Entropy of a lattice gas with plaquette interactions

Each site of the infinite square lattice is empty (0) or occupied (1). Every 2×2 block has Boltzmann weight 1 with no particle, one particle, just an adjacent pair, three particles or four particles; and is otherwise forbidden. Bound κ = lim Z^(1/N), where Z sums these weights on a rectangle of N sites with free boundaries. The entropy per site is ln κ.

Bounds are rounded outwards (lower ones down, upper ones up). Gaps and percentages come from the printed numbers.

Let λₙ and μₙ be the growth factors of Z per row on an open strip and on a cylinder, with rows of n sites. Building Z column by column instead uses a matrix S that is symmetric, because the weights are mirror symmetric. Rayleigh's principle for S, with half of a strip as trial vector, gives κ^(n−m) ≥ λₙ/λₘ for odd m < n, and tr Sⁿ gives κⁿ ≤ μₙ for even n (Calkin–Wilf).

Each growth factor is the top eigenvalue of a transfer matrix T. Rows equivalent under spatial symmetry or exchanging 0 with 1 form one class. Entry (i, j) sums the weights of all rows of class j that can follow one of class i. Rows that are forbidden, or that nothing can follow, are left out.

Strip of 1, on 0 alone: λ₁ = 2.
Strip of 2, on 00, 01: T = [2 2; 2 1], so λ₂ = (3 + √17)/2 ≈ 3.5616. Closing it changes nothing, so μ₂ = λ₂.
Strip of 3, on 000, 001, 010: T = [2 4 2; 2 3 1; 2 2 1] has the characteristic factor x³ − 6x² − 3x + 2, so λ₃ ≈ 6.4188.
Cylinder of 3, on 000, 001: T = [2 6; 2 3], so μ₃ = 6.
Strip of 4, on 0000, 0001, 0010, 0011, 0101, 0110: T = [2 4 4 2 2 2; 2 3 3 2 1 1; 2 3 2 1 1 1; 2 4 2 1 1 2; 2 2 2 1 1 0; 2 2 2 2 0 1] maps (41, 32, 27, 32, 22, 25) to (476, 370, 311, 368, 254, 289), so 368/32 ≤ λ₄ ≤ 476/41. Numerically, λ₄ ≈ 11.555.
Cylinder of 4, on 0000, 0001, 0011, 0101: T = [2 8 4 2; 2 5 2 1; 2 4 3 0; 2 4 0 1] has the characteristic factor x⁴ − 11x³ + x² + 31x + 2, so μ₄ ≈ 10.630.
Strip of 5, on 00000, 00001, 00010, 00011, 00100, 00101, 00110, 01001, 01010, 01110: T = [2 4 4 4 2 4 4 4 2 2; 2 3 3 4 2 3 3 2 1 1; 2 3 3 3 1 2 2 2 1 1; 2 4 3 3 1 2 3 3 1 2; 2 4 2 2 1 2 2 2 1 2; 2 3 2 2 1 2 1 1 1 1; 2 3 2 3 1 1 3 2 0 1; 2 2 2 3 1 1 2 2 0 0; 2 2 2 2 1 2 0 0 1 1; 2 2 2 4 2 2 2 0 1 1] maps (41, 32, 27, 32, 27, 22, 25, 21, 18, 25) to (858, 667, 561, 664, 559, 456, 519, 437, 378, 519), so 559/27 ≤ λ₅ ≤ 378/18. Numerically, λ₅ ≈ 20.802.
Cylinder of 6, on 000000, 000001, 000011, 000101, 000111, 001001, 001011, 010101: T = [2 12 12 12 6 6 12 2; 2 9 8 7 4 3 6 1; 2 8 9 4 4 3 6 0; 2 7 4 6 3 1 2 1; 2 8 8 6 5 2 4 1; 2 6 6 2 2 3 4 0; 2 6 6 2 2 2 4 0; 2 6 0 6 3 0 0 1] maps (38, 25, 23, 17, 23, 16, 16, 12) to (1306, 852, 787, 574, 785, 556, 540, 409), so 540/16 ≤ μ₆ ≤ 556/16. Numerically, μ₆ ≈ 34.110.

Each eigenvalue lies between a Rayleigh quotient and the largest ratio (Tv)ᵢ/vᵢ of a positive vector (Collatz–Wielandt), and what follows uses those enclosures unrounded, or the exact values. The table skips some odd n, takes the best m, and gives the least gap so far in ln κ over the entropy, Δ ≈ 0.588 per site.
n | m | κ ≥ | κ ≤ | gap/Δ | time
2 | 1 | 1.7807 | 1.8873 | 9.9% | <0.01 s
3 | 1 | 1.7914 | – | 8.9% | <0.01 s
4 | 3 | 1.8001 | 1.8057 | 0.53% | <0.01 s
5 | 3 | 1.8002 | – | 0.52% | <0.01 s
6 | 5 | 1.80032 | 1.80086 | 0.051% | <0.01 s
8 | 7 | 1.800331 | 1.800394 | 0.0060% | <0.01 s
10 | 9 | 1.8003313 | 1.8003395 | 0.00077% | 0.01 s
12 | 11 | 1.8003313 | 1.8003325 | 0.00011% | 0.04 s
14 | 13 | 1.80033132 | 1.80033149 | 1.6×10⁻⁵% | 0.2 s
15 | 13 | 1.800331324 | – | 1.6×10⁻⁵% | 0.1 s
16 | 15 | 1.800331324 | 1.800331349 | 2.4×10⁻⁶% | 0.6 s

Parity matters here: λ₃/λ₂ = 1.8023 exceeds κ.

Altogether 0.587970716 ≤ ln κ ≤ 0.587970731. Averaging each interaction independently, like Pauling, gives κ ≈ 2 × 7/8 = 1.7500, whose logarithm lies 4.8% of Δ below the lower bound.